Band bottom of a centred rectangular array of dots and antidots with plane group c2mm

A particle in the infinite continuum has H = −∇²/(4π²) + V. The cell is spanned by perpendicular vectors of lengths 1 and 0.8, with the extra translation (1/2, 1/2). With centres in fractional coordinates, V = −60 in squares of side 0.08 (parallel to the axes) centred at (0.2, 1/2) and (0.3, 0); V = 60 in squares of side 0.16 (parallel to the axes) centred at (0.1, 1/4), (0.1, 3/4), (0.4, 1/4) and (0.4, 3/4); and V = 0 elsewhere. Bound its least energy E₀.

Bounds are rounded outwards (lower ones down, upper ones up), and each term in a sum's upper bound is rounded up. Percentage widths come from the printed numbers.

The squares fill f = 4×0.08²/0.8 ≈ 0.03200 and 8×0.16²/0.8 ≈ 0.2560 of the cell. So ⟨V⟩ ≈ 13.440, its variance is σ² ≈ 856.17, and −60 ≤ E₀ ≤ 13.44. Wave vectors are listed in the reciprocal basis, so exp(2πi G·r) is periodic for integers G = (h, j) with h + j even, and |G|² = h² + 1.5625j². The ground state is periodic, and every wave but the constant has kinetic energy t = |G|² ≥ 2.5625. Temple's bound fails, since 2.5625 − 60 doesn't exceed ⟨V⟩. Capping all those t at 2.5625 lowers H to 2.5625 + V minus 2.5625 times the projector on the constant. So E is a lower bound if 2.5625 + V − E is positive, with harmonic mean at least 2.5625. At E = −57.53 that mean is 1/(0.032/0.0925 + 0.256/120.0925 + 0.712/60.0925) ≈ 2.778.

The Fourier coefficients are V(G) = Σ V f F S, where F is the product of sin x/x at x = π × side × each Cartesian component of G, and S is the mean of exp(−2πi G·r) over the centres. Let w sum |V(G)|² over a set of equivalent G, so that by Parseval the w total σ². Off the constant, H ≥ t − 60, so by the Schur complement any E below −57.4375 with Σ w/(t − 60 − E) ≤ ⟨V⟩ − E is a lower bound. Try E = −61.77, with F and w calculated from unrounded values:

G | count | t | F | S | w | w/(t + 1.77) ≤
(1, 1) | 4 | 2.5625 | 0.973, 0.897 | −0.309, 0 | 1.334 | 0.308
(2, 0) | 2 | 4 | 0.958, 0.840 | −0.809, 0.309 | 59.955 | 10.391
(0, 2) | 2 | 6.25 | 0.935, 0.757 | 1, −1 | 360.25 | 44.919
(2, 2) | 4 | 10.25 | 0.897, 0.636 | −0.809, −0.309 | 10.554 | 0.879
(3, 1) | 4 | 10.5625 | 0.893, 0.619 | 0.809, 0 | 7.697 | 0.625
(1, 3) | 4 | 15.0625 | 0.849, 0.484 | −0.309, 0 | 1.016 | 0.061
(4, 0) | 2 | 16 | 0.840, 0.450 | 0.309, −0.809 | 74.189 | 4.175
(4, 2) | 4 | 22.25 | 0.786, 0.341 | 0.309, 0.809 | 56.737 | 2.363

The remaining 284.44, or 33% of σ², has t ≥ 23.0625 and adds at most 11.455. The total, 75.176, is under ⟨V⟩ − E ≥ 75.209, so E₀ ≥ −61.77, which is worse than −57.53, and even than min V.

Now keep all waves below t = Λ, and write [g] for a function's matrix in them. Schur's bound subtracts ([V²] − [V]²)/(Λ − 60 − E) from [V]. Capping the kinetic energy at Λ replaces [V] by [1/(Λ + V − E)]⁻¹ − Λ + E, since a positive g is at least [1/g]⁻¹. Either way, E is a lower bound if t plus that matrix has no eigenvalue below E.

waves | Λ | Ritz (upper) | Schur | capped | width/(⟨V⟩ − E₀) | time
1 | 2.56 | 13.44 | −67.96 | −57.53 | 172% | 3 ms
9 | 10.25 | −3.47 | −63.18 | −50.84 | 115% | 4 ms
23 | 22.25 | −10.93 | −59.61 | −42.92 | 77% | 5 ms
67 | 56.25 | −21.92 | −42.70 | −32.97 | 27% | 10 ms
199 | 160 | −27.56 | −29.40 | −28.97 | 3.4% | 50 ms
593 | 478 | −27.90 | −28.21 | −28.18 | 0.68% | 0.5 s

So −28.18 ≤ E₀ ≤ −27.90. The table's percentages take ⟨V⟩ − E₀ as 41.34. From 67 waves on, the width falls about as Λ^−1.7. The Ritz state has kinetic energy 19, and 77% and 0.0060% of its weight in the two sets of squares, which fill 3.2% and 26%.

Second-order perturbation theory has Σw/t ≈ 0.5206 + 14.9888 + 57.6400 + 1.0297 + 0.7287 + 0.0675 + 4.6368 + 2.5500, plus at most 12.334. Its energy, in [−81.06, −68.72], is provably too low.

At other strengths:

V scaled by | ⟨V⟩ | capped, one wave | E₀ from 199 waves
−1 | −13.44 | −58.12 | [−48.42, −48.07]
0.25 | 3.36 | −12.54 | [−0.790, −0.726]
1 | 13.44 | −57.53 | [−28.97, −27.56]
4 | 53.76 | −237.53 | [−197, −185]